The one-dimensional soft-Coulomb model of [Li–H–H]⁺

Four electrons on a continuous line repel by w(r) = 1/√(r² + 1), in atomic units. Fixed nuclei of charges 3, 1 and 1 at x = −2.75, −0.25 and 2.75 attract each with v(x) = −3/√((x + 2.75)² + 1) − 1/√((x + 0.25)² + 1) − 1/√((x − 2.75)² + 1). E is the lowest triplet. Nuclear repulsion is not included.

Bounds, including those on v and orbital energies, are rounded outwards (lower ones down, upper ones up). Gaps come from the printed numbers.

Cutting the line at ±13 with Neumann conditions can only lower E, and v ≥ −0.433 outside. With one, two, three or four electrons out there, their repulsion dropped and the rest bounded as below, the energy is at least −6.422 − 0.433 = −6.855, −5.115 − 2 × 0.433 = −5.981, −2.932 − 3 × 0.433 = −4.231 or −4 × 0.433 = −1.732. So a lower bound for |x| < 13 holds on the whole line, up to −6.855.

At the nuclei, v(−2.75) = −3 − 1/√7.25 − 1/√31.25 = −3.550, v(−0.25) = −3/√7.25 − 1 − 1/√10 = −2.430 and v(2.75) = −3/√31.25 − 1/√10 − 1 = −1.853. Inside the cuts, orbitals 1 to 6 have energies of at least −2.932, −2.164, −1.730, −1.464, −1.134, −0.873. Dropping w gives E ≥ −2 × 2.932 − 2.164 − 1.730 = −9.758.

A preliminary trial state gives E ≤ −7.15. Bazley's inequality w ≥ P[P(w + c)⁻¹P]⁻¹P − c holds for any projection P and shift c > 0. If P keeps the orbital products with energy under the cutoff −7.15 + 6c, all others stay at or above −7.15, and a finite matrix gives the bound. Projected singly, the pairs in the orbitals (1,1,2,3), even or odd under exchange, would trade means for harmonic means:
pair | number | ⟨w⟩ | 1/⟨1/(w + 0.02)⟩ − 0.02
(1,1) even | 1 | 0.776 | 0.717
(1,2) odd | 1.5 | 0.549 − 0.079 ≈ 0.470 | 0.417
(1,2) even | 0.5 | 0.549 + 0.079 ≈ 0.628 | 0.525
(1,3) odd | 1.5 | 0.418 − 0.036 ≈ 0.382 | 0.312
(1,3) even | 0.5 | 0.418 + 0.036 ≈ 0.454 | 0.327
(2,3) odd | 1 | 0.458 − 0.100 ≈ 0.358 | 0.293
First order is about −9.758 + 0.776 + 1.5 × 0.470 + 0.5 × 0.628 + 1.5 × 0.382 + 0.5 × 0.454 + 0.358 ≈ −6.805. The cutoff −7.03 keeps 119 triplets and gives −7.186. The best trial state's main configurations in the first eight orbitals have these uncertified weights.
orbitals | energy | in that matrix's lowest state | in the best trial state
(1,1,2,3) | −2 × 2.932 − 2.164 − 1.730 = −9.758 | 0.4465 | 0.4447
(1,1,2,4) | −2 × 2.932 − 2.164 − 1.464 = −9.492 | 0.3886 | 0.3849
(1,1,2,5) | −2 × 2.932 − 2.164 − 1.134 = −9.162 | 0.0919 | 0.0921
(1,2,3,4) | −2.932 − 2.164 − 1.730 − 1.464 = −8.290 | 0.0207 | 0.0232
(1,1,3,5) | −2 × 2.932 − 1.730 − 1.134 = −8.728 | 0.0211 | 0.0225
(1,1,2,6) | −2 × 2.932 − 2.164 − 0.873 = −8.901 | 0.0087 | 0.0083
(1,1,4,5) | −2 × 2.932 − 1.464 − 1.134 = −8.462 | 0.0056 | 0.0058
all others | – | 0.0169 | 0.0185

Rayleigh–Ritz with walls at ±13 gives upper bounds, and gaps are relative to w's effect, 2.59.
c | cutoff | Neumann states | lower | upper | gap | time
0.02 | −7.03 | 119 | −7.186 | −7.161 | 0.97% | 0.31 s
0.15 | −6.25 | 313 | −7.174 | −7.163 | 0.42% | 0.51 s
0.3 | −5.35 | 780 | −7.1689 | −7.1642 | 0.18% | 1.3 s
So −7.1689 ≤ E ≤ −7.1642. The trial state has ⟨Σw⟩ ≈ 2.33 and largest natural occupations 1.991, 0.998, 0.997, 0.010, with 2.11, 0.94 and 0.95 electrons nearest to x = −2.75, −0.25 and 2.75.

Moving the three nuclei gives:
spacings | nuclear repulsion | that plus E
1.5, 2 | 3w(1.5) + w(2) + 3w(3.5) = 2.9355 | [−4.9388, −4.9334]
2, 2.5 | 3w(2) + w(2.5) + 3w(4.5) = 2.3638 | [−5.1202, −5.1153]
2.5, 3 | 3w(2.5) + w(3) + 3w(5.5) = 1.96706 | [−5.2019, −5.1971]
3, 3.5 | 3w(3) + w(3.5) + 3w(6.5) = 1.6796 | [−5.2396, −5.2320]
4, 4.5 | 3w(4) + w(4.5) + 3w(8.5) = 1.2951 | [−5.2562, −5.2483]
The total falls at each step outwards.